Two-electron density-matrix bounds for ZrH₄, (8e, 10o)

The model geometry is Td, with these bond lengths in Å: each Zr–H 1.85. H is the Coulomb Hamiltonian of 8 electrons in the 10 natural orbitals of a ¹A₁ CASSCF/def2-SVP (core potential on Zr) solution, with 4 inner orbitals (2 a₁, 1 b₁, 1 b₂) kept full. This finite model is defined by its integrals in double precision, and its lower bounds say nothing about the continuum.

Orbitals (C2v labels; main atomic weights; outer means beyond the valence shells):
1 (a₁): σ(Zr–H); H1/H2 1s 44%, H3/H4 1s 33%
2 (b₁): σ(Zr–H1, Zr–H2); H1/H2 1s 67%, Zr 4d 31%
3 (b₂): σ(Zr–H3, Zr–H4); H3/H4 1s 67%, Zr 4d 31%
4 (a₁): σ(Zr–H); H3/H4 1s 39%, Zr 4d 31%
5 (b₂): σ*(Zr–H3, Zr–H4); Zr 4d 48%, H3/H4 1s 31%, non-valence 21%
6 (b₁): σ*(Zr–H1, Zr–H2); Zr 4d 48%, H1/H2 1s 30%, non-valence 22%
7 (a₁): σ*(Zr–H); Zr 4d 48%, H1/H2 1s 16%, non-valence 22%
8 (a₁): σ*(Zr–H); Zr 5s 73%, H3/H4 1s 12%
9 (a₁): outer
10 (a₂): outer H1/H2 p

The determinant Φ with occupations |2222000000⟩ lies at −48.7602 hartree. E is H's lowest singlet eigenvalue, in millihartree (mEh) from there, and −E will be called the correlation energy. How closely does each positivity condition bound E, and what does it forbid?

Energy bounds are rounded outwards (lower ones down, upper ones up). The gaps and percentages that follow come from the printed numbers, and are rounded down where marked ≥.

⟨H⟩ is linear in the one- and two-electron density matrices (the moments), so its minimum under conditions that every state obeys is a lower bound, here certified in interval arithmetic. The minimizing moments are called the optimum. With annihilators a, occupations n = a†a and their total N, ⟨B†B⟩ ≥ 0 for any linear combination B of monomials aa (D), a†a† (Q) or a†a (G). For aaa (T1) or a†aa (T2), the three-electron terms cancel in ⟨B†B + BB†⟩ ≥ 0. The moments are spin-invariant, and obey the sum rules ⟨X(N − 8)⟩ = ⟨XS_z⟩ = 0 for X = 1 or a†a. So the 8 electrons form 10 singlet and 18 triplet pairs, and the 12 holes 21 and 45. The 755 distinct moments fill blocks of these sizes.
operators | A₁ | A₂ | B₁ | B₂
D, Q, spin 0 | 22 | 9 | 12 | 12
D, Q, spin 1 | 12 | 9 | 12 | 12
G, spin 0 | 34 | 18 | 24 | 24
G, spin 1 | 34 | 18 | 24 | 24
T1, spin 1/2 | 93 | 73 | 82 | 82
T1, spin 3/2 | 24 | 32 | 32 | 32
T2, spin 1/2 | 284 | 220 | 248 | 248
T2, spin 3/2 | 117 | 105 | 114 | 114

H couples Φ by V = 83 mEh to a function with occupations |2202200000⟩ that lies Δ = 1146 above it, so those two alone reach about Δ/2 − √(V² + Δ²/4) = −6.0. Full CI (3,588 ¹A₁ functions) gives a state Ψ with the leading weights |2222000000⟩ 0.941, |2202200000⟩ 0.0051, |2211101000⟩ 0.0051, |2022020000⟩ 0.0050, |2121011000⟩ 0.0048, |2211100100⟩ 0.0039 and occupations 1.977, 1.967, 1.967, 1.967, 0.030, 0.030, 0.030, 0.026, 0.003, 0.002. Ψ proves E ≤ −72.4911 and is numerically exact, so a lower bound's gap to that is its own slack. Among cheaper upper bounds, CISD (97 functions) gives −69.2, CISDT (473 functions) gives −69.5 and CISDTQ (1,435 functions) gives −72.425.

In the ladder, Pauli caps each spin orbital at one electron. An eigenvalue is the least value of a condition's mean square over B with coefficients of norm 1, and the last column has those below −10⁻⁵ of the next two conditions, at each optimum.
conditions | E ≥ | gap | gap over −E | seconds | eigenvalues
D | −1595 | 1522.5089 | 2100% | 0.3 | Q −2.5, G −6.5
D+Pauli | −1524 | 1451.5089 | 2002% | 0.3 | Q −1.0, G −5.9
DQ | −190.6 | 118.1089 | 163% | 0.3 | G −0.70, T1 −0.092
DG | −78.41 | 5.9189 | 8.2% | 0.4 | Q −0.016, T1 −0.017
DQG | −77.64 | 5.1489 | 7.1% | 0.4 | T1 −0.0062, T2 −0.010
DQG+T1 | −74.69 | 2.1989 | 3.0% | 1.3 | T2 −0.0024
DQG+T2 | −72.5666 | 0.0755 | 0.10% | 9.0 | –
DQG+T1+T2 | −72.5666 | 0.0755 | 0.10% | 11 | –

D alone lets orbital 1 [σ(Zr–H)] hold 3.55 electrons, and Pauli closes 4.7% of the D gap.

The D+Pauli optimum violates Q, for example on orbital 2 [σ(Zr–H1, Zr–H2)]. For B = a†₂↑a†₂↓, B†B = (1−n₂↑)(1−n₂↓) = 1 − n₂↑ − n₂↓ + n₂↑n₂↓ has the mean 0.009 in Ψ, but −0.909 in that optimum. In all, Q closes 92% of the D+Pauli gap. Imposing this inequality alone gives E ≥ −1520, or 0.3% of the gain from Q.

The DQ optimum violates G, for example on orbitals 3 [σ(Zr–H3, Zr–H4)], 4 [σ(Zr–H)], 5 [σ*(Zr–H3, Zr–H4)] and 7 [σ*(Zr–H)]. Take B₁ = a†₇↑a₄↑, B₂ = a†₅↓a₃↓ and B₃ = a†₃↑a₅↑.
rounded mean of | Ψ | DQ
B₁†B₁ = n₄↑(1−n₇↑) = n₄↑ − n₄↑n₇↑ | 0.975 | 0.965
B₂†B₂ = n₃↓(1−n₅↓) = n₃↓ − n₃↓n₅↓ | 0.978 | 0.962
B₃†B₃ = (1−n₃↑)n₅↑ = n₅↑ − n₃↑n₅↑ | 0.010 | 0.029
B₁†B₂ = a†₄↑a₇↑a†₅↓a₃↓ = −a†₄↑a†₅↓a₇↑a₃↓ | −0.001 | −0.001
B₁†B₃ = a†₄↑a₇↑a†₃↑a₅↑ = a†₃↑a†₄↑a₇↑a₅↑ | 0.008 | 0.169
B₂†B₃ = a†₃↓a₅↓a†₃↑a₅↑ = a†₃↑a†₃↓a₅↓a₅↑ | −0.072 | −0.185
For B = B₁ − B₂ − 4B₃, the last column gives ⟨B†B⟩ = 0.965 + 0.962 + 16×0.029 + 2×0.001 − 8×0.169 − 8×0.185 = −0.439, against 1.475 in Ψ. In all, G closes 96% of the DQ gap. Imposing this 3×3 block alone gives E ≥ −187.6, or 2.7% of the gain from G. All of G on these 4 orbitals gives E ≥ −176.9, or 12% of that gain.

The DG optimum violates Q, for example on orbitals 1, 4 [σ(Zr–H)] and 7, 8 [σ*(Zr–H)]. Take B₁ = a†₈↑a†₈↓, B₂ = a†₇↑a†₇↓, B₃ = a†₄↑a†₄↓ and B₄ = a†₁↑a†₁↓.
rounded mean of | Ψ | DG
B₁†B₁ = (1−n₈↑)(1−n₈↓) = 1 − n₈↑ − n₈↓ + n₈↑n₈↓ | 0.9776 | 0.9846
B₂†B₂ = (1−n₇↑)(1−n₇↓) = 1 − n₇↑ − n₇↓ + n₇↑n₇↓ | 0.9744 | 0.9782
B₃†B₃ = (1−n₄↑)(1−n₄↓) = 1 − n₄↑ − n₄↓ + n₄↑n₄↓ | 0.0052 | 0.0121
B₄†B₄ = (1−n₁↑)(1−n₁↓) = 1 − n₁↑ − n₁↓ + n₁↑n₁↓ | 0.0026 | 0.0072
B₁†B₂ = a₈↓a₈↑a†₇↑a†₇↓ = a†₇↑a†₇↓a₈↓a₈↑ | 0.0035 | 0.0033
B₁†B₃ = a₈↓a₈↑a†₄↑a†₄↓ = a†₄↑a†₄↓a₈↓a₈↑ | −0.0291 | −0.0271
B₁†B₄ = a₈↓a₈↑a†₁↑a†₁↓ = a†₁↑a†₁↓a₈↓a₈↑ | −0.0268 | −0.0656
B₂†B₃ = a₇↓a₇↑a†₄↑a†₄↓ = a†₄↑a†₄↓a₇↓a₇↑ | −0.0449 | −0.0788
B₂†B₄ = a₇↓a₇↑a†₁↑a†₁↓ = a†₁↑a†₁↓a₇↓a₇↑ | −0.0219 | −0.0241
B₃†B₄ = a₄↓a₄↑a†₁↑a†₁↓ = a†₁↑a†₁↓a₄↓a₄↑ | 0.0032 | −0.0012
For B = B₁ + B₂ + 8B₃ + 10B₄, the last column gives ⟨B†B⟩ = 0.9846 + 0.9782 + 64×0.0121 + 100×0.0072 + 2×0.0033 − 16×0.0271 − 20×0.0656 − 16×0.0788 − 20×0.0241 − 160×0.0012 = −0.2166, against 0.9058 in Ψ. In all, Q closes 13% of the DG gap. Imposing this 4×4 block alone gains next to nothing. All of Q on these 4 orbitals gains next to nothing.

The DQG optimum violates T1, for example on orbitals 1 [σ(Zr–H)], 3 [σ(Zr–H3, Zr–H4)], 4 [σ(Zr–H)] and 8 [σ*(Zr–H)]. Take B₁ = a₈↑a₄↓a₃↑ and B₂ = a₈↑a₃↑a₁↓ (braces are anticommutators).
rounded mean of | Ψ | DQG
{B₁†, B₁} = n₃↑n₄↓n₈↑ + (1−n₃↑)(1−n₄↓)(1−n₈↑) = 1 − n₃↑ − n₄↓ − n₈↑ + n₃↑n₄↓ + n₃↑n₈↑ + n₄↓n₈↑ | 0.0106 | 0.0049
{B₂†, B₂} = n₁↓n₃↑n₈↑ + (1−n₁↓)(1−n₃↑)(1−n₈↑) | 0.0085 | 0.0004
{B₁†, B₂} = −[n₃↑n₈↑ − (1−n₃↑)(1−n₈↑)]a†₄↓a₁↓ = (1 − n₃↑ − n₈↑)a†₄↓a₁↓ | −0.0029 | −0.0040
In the last column the cross term's size exceeds the Cauchy–Schwarz limit √(0.0049×0.0004) = 0.0014. For B = B₁ + B₂, ⟨B†B + BB†⟩ = 0.0049 + 0.0004 − 2×0.0040 = −0.0027, against 0.0133 in Ψ. In all, T1 closes 57% of the DQG gap. Imposing this 2×2 block alone gains next to nothing. All of T1 on these 4 orbitals gains next to nothing.

The DQG optimum violates T2, for example on orbitals 5 [σ*(Zr–H3, Zr–H4)] and 7, 8 [σ*(Zr–H)]. Take B₁ = a†₇↓a₇↑a₅↑ and B₂ = a†₈↓a₇↑a₅↑.
rounded mean of | Ψ | DQG
{B₁†, B₁} = n₅↑n₇↑(1−n₇↓) + (1−n₅↑)(1−n₇↑)n₇↓ = n₇↓ + n₅↑n₇↑ − n₅↑n₇↓ − n₇↑n₇↓ | 0.0074 | 0.0039
{B₂†, B₂} = n₅↑n₇↑(1−n₈↓) + (1−n₅↑)(1−n₇↑)n₈↓ | 0.0063 | 0.0006
{B₁†, B₂} = −[n₅↑n₇↑ − (1−n₅↑)(1−n₇↑)]a†₈↓a₇↓ = (1 − n₅↑ − n₇↑)a†₈↓a₇↓ | 0.0031 | 0.0034
In the last column the cross term's size exceeds the Cauchy–Schwarz limit √(0.0039×0.0006) = 0.0015. For B = B₁ − B₂, ⟨B†B + BB†⟩ = 0.0039 + 0.0006 − 2×0.0034 = −0.0023, against 0.0075 in Ψ. In all, T2 closes 99% of the DQG gap. Imposing this 2×2 block alone gains next to nothing. All of T2 on these 3 orbitals gives E ≥ −77.55, or 1.8% of the gain from T2.

The DQG+T1 optimum violates T2, for example on orbitals 5 [σ*(Zr–H3, Zr–H4)], 6 [σ*(Zr–H1, Zr–H2)] and 10 [outer H1/H2 p]. Take B₁ = a†₆↓a₁₀↑a₅↑ and B₂ = a†₁₀↓a₆↑a₅↑.
rounded mean of | Ψ | DQG+T1
{B₁†, B₁} = n₅↑(1−n₆↓)n₁₀↑ + (1−n₅↑)n₆↓(1−n₁₀↑) = n₆↓ − n₅↑n₆↓ + n₅↑n₁₀↑ − n₆↓n₁₀↑ | 0.01472 | 0.01575
{B₂†, B₂} = n₅↑n₆↑(1−n₁₀↓) + (1−n₅↑)(1−n₆↑)n₁₀↓ | 0.00102 | 0.00019
{B₁†, B₂} = −[n₅↑ + (1−n₅↑)]a†₁₀↑a†₁₀↓a₆↓a₆↑ = −a†₁₀↑a†₁₀↓a₆↓a₆↑ | −0.00231 | −0.00273
In the last column the cross term's size exceeds the Cauchy–Schwarz limit √(0.01575×0.00019) = 0.00173. For B = B₁ + 4B₂, ⟨B†B + BB†⟩ = 0.01575 + 16×0.00019 − 8×0.00273 = −0.00305, against 0.01256 in Ψ. In all, T2 closes 97% of the DQG+T1 gap. Imposing this 2×2 block alone gains next to nothing. All of T2 on these 3 orbitals gains next to nothing.

The optima's moments, here and above, are uncertified. In this selection, n with no arrow counts both spins, and S is an orbital's spin.
rounded mean of | Ψ | DQG+T1+T2 | DQG+T1 | DQG | DQ
n₁ | 1.977 | 1.977 | 1.976 | 1.974 | 1.937
n₂ | 1.967 | 1.967 | 1.966 | 1.965 | 1.933
n₃ | 1.967 | 1.967 | 1.966 | 1.963 | 1.927
n₄ | 1.967 | 1.967 | 1.965 | 1.965 | 1.932
n₅ | 0.030 | 0.031 | 0.032 | 0.033 | 0.061
n₆ | 0.030 | 0.030 | 0.031 | 0.032 | 0.065
n₇ | 0.030 | 0.030 | 0.031 | 0.032 | 0.059
n₈ | 0.026 | 0.026 | 0.026 | 0.027 | 0.038
n₉ | 0.003 | 0.004 | 0.004 | 0.006 | 0.040
n₁₀ | 0.002 | 0.002 | 0.002 | 0.002 | 0.007
a†₅↑a†₅↓a₃↓a₃↑ | −0.072 | −0.072 | −0.075 | −0.077 | −0.185
a†₆↑a†₆↓a₂↓a₂↑ | −0.071 | −0.071 | −0.075 | −0.079 | −0.162
a†₇↑a†₇↓a₄↓a₄↑ | −0.045 | −0.045 | −0.052 | −0.079 | −0.130
S₃·S₄ | −0.007 | −0.007 | −0.006 | −0.005 | 0.001
S₆·S₇ | −0.006 | −0.006 | −0.006 | −0.005 | −0.004

So −72.5666 ≤ E ≤ −72.4911. CISD provably holds at least 69.2/77.64 ≥ 89.1% of the correlation energy by DQG, and 69.2/72.5666 ≥ 95.3% by DQG+T1+T2.